Two-sided Dirac bounds for a muon bound to a hollow Th nucleus

In the continuum in three dimensions (ħ = c = 1, unit mass), the radial Dirac equations are G′ + κG/r = (1 + E − V)F and F′ − κF/r = (1 − E + V)G, with V = −0.657/3.1 for r < 3.1 and −0.657/r beyond. This models a fixed nucleus with Z = 90, with rounded parameters and no other forces, and mc² is taken as 105.7 MeV. Bound the lowest level above −1 for κ = −3 (3d5/2), κ = 2 (3d3/2) and κ = −4 (4f7/2). Errors are relative to the binding energy 1 − E.

Bounds are rounded outwards (lower ones down, upper ones up). Errors come from the printed numbers.

Eliminating F shows that Q = ∫[(G′ + κG/r)²/(1 + E − V) + (1 − E + V)G²] dr vanishes on an eigenfunction. Its denominator is positive for E > −1, as V ≤ 0. Completing the square with any guess y(r) for −F/G gives Q ≥ ∫(1 + y²)(L − E)G² dr, where L = V + (1 − y² + y′ − 2κy/r)/(1 + y²). So E ≥ inf L. Since Q falls as E rises, any G with Q < 0 at a trial energy under 1 puts a level below it (Talman's minimax). Averages are taken in G². From a simple start, and with coefficients from convex optimization, each step adds the term that does best and can be rounded and proved in interval arithmetic, with near ties going to the shorter formula. A few of the others, picked by rank, are compared with it, using unrounded and uncertified optima. The tables give L at a few radii, the lower bound's error, and the time to round and prove it. Errors are measured from the middle of a validated node count's interval.

Take κ = −3 (3d5/2). As V ≥ −0.657/r, E ≥ √(1 − (0.657/3)²) ≥ 0.975724 (0.11%).
1. With y = 0.110846, y′ + 6y/r = 0.665076/r and L ≥ 0.975724, tightest at r = ∞.
A node count gives 0.97575027 < E < 0.97575029.
step | L(5) | L(9.7) | L(15) | L(22) | L(30) | error | time
1 | 0.975725 | 0.975725 | 0.975725 | 0.975725 | 0.975725 | 0.11% | 10 ms
G = r³ e^(−0.22r) has ⟨V⟩ ≈ −0.048157414 and ⟨0.22²/(1.9757593 − V)⟩ ≈ 0.023916629, whose sum is below −0.0242407, so E ≤ 0.9757593 (0.037%). G = r^2.98 e^(−0.222r) has ⟨V⟩ ≈ −0.048918554 and ⟨(0.02/r + 0.222)²/(1.9757525 − V)⟩ ≈ 0.024671015, whose sum is below −0.0242475, so E ≤ 0.9757525 (0.0092%). The Schrödinger equation gives about 0.976039, rest mass included, which these bounds exclude even without the node count.

Take κ = 2 (3d3/2).
1. With y = −2.25/r + 0.101, y′ − 4y/r = 11.25/r² − 0.404/r and L ≥ 0.9744, tightest at r ≈ 14.
2. Adding r/(0.5 + r) removes 90% of the error. That gain would be 98% as large with r/(25 + r²). With y = −0.38/r − 4.155 + 4.26728r/(0.5 + r), y′ − 4y/r = 1.9/r² + 16.62/r − 8.53456(3 + 8r)/(1 + 2r)² and L ≥ 0.975099, tightest at r ≈ 3.1 and 12.
3. Adding r e^(−2r) removes 36% of the error. That gain would be 44% as large with e^(−2r). With y = −0.6/r − 3.693 + 3.80482r/(0.5 + r) − 3r e^(−2r), y′ − 4y/r = 3/r² + 14.772/r − 7.60964(3 + 8r)/(1 + 2r)² + (9 + 6r)e^(−2r) and L ≥ 0.975127, tightest at r ≈ 6.5 and 17.
A node count gives 0.97517714 < E < 0.97517715.
step | L(5) | L(9.2) | L(14) | L(21) | L(30) | error | time
1 | 0.98056 | 0.97540 | 0.97440 | 0.97491 | 0.97578 | 3.1% | 80 ms
2 | 0.975158 | 0.975103 | 0.975100 | 0.975103 | 0.975105 | 0.31% | 0.2 s
3 | 0.975380 | 0.975150 | 0.975131 | 0.975133 | 0.975154 | 0.20% | 0.3 s
G = r³ e^(−0.23r) has ⟨V⟩ ≈ −0.05034051 and ⟨(5/r − 0.23)²/(1.975189 − V)⟩ ≈ 0.02552878, whose sum is below −0.024811, so E ≤ 0.975189 (0.048%). G = r^2.92 e^(−0.225r) has ⟨V⟩ ≈ −0.050590023 and ⟨(4.92/r − 0.225)²/(1.9751829 − V)⟩ ≈ 0.025772889, whose sum is below −0.0248171, so E ≤ 0.9751829 (0.023%).

Take κ = −4 (4f7/2). As V ≥ −0.657/r, E ≥ √(1 − (0.657/4)²) ≥ 0.986418743 (0.00035%).
1. With y = 0.0826865, y′ + 8y/r = 0.661492/r and L ≥ 0.986418741, tightest at r = ∞.
A node count gives 0.986418790 < E < 0.986418791.
step | L(10) | L(18) | L(26) | L(36) | L(50) | error | time
1 | 0.986418747 | 0.986418744 | 0.986418743 | 0.986418743 | 0.986418742 | 0.00036% | 10 ms
G = r⁴ e^(−0.17r) has ⟨V⟩ ≈ −0.027922449 and ⟨0.17²/(1.9864251 − V)⟩ ≈ 0.014347468, whose sum is below −0.0135749, so E ≤ 0.9864251 (0.046%). G = r^3.95 e^(−0.164r) has ⟨V⟩ ≈ −0.0272779266 and ⟨(0.05/r + 0.164)²/(1.9864189 − V)⟩ ≈ 0.0136968112, whose sum is below −0.0135811, so E ≤ 0.9864189 (0.00081%).

Without the node counts, the best bounds above put E(2) − E(−3) between −0.0662 and −0.0571 MeV, which fixes the sign of this spin–orbit splitting, and E(−4) − E(2) between 1.1876 and 1.1936 MeV.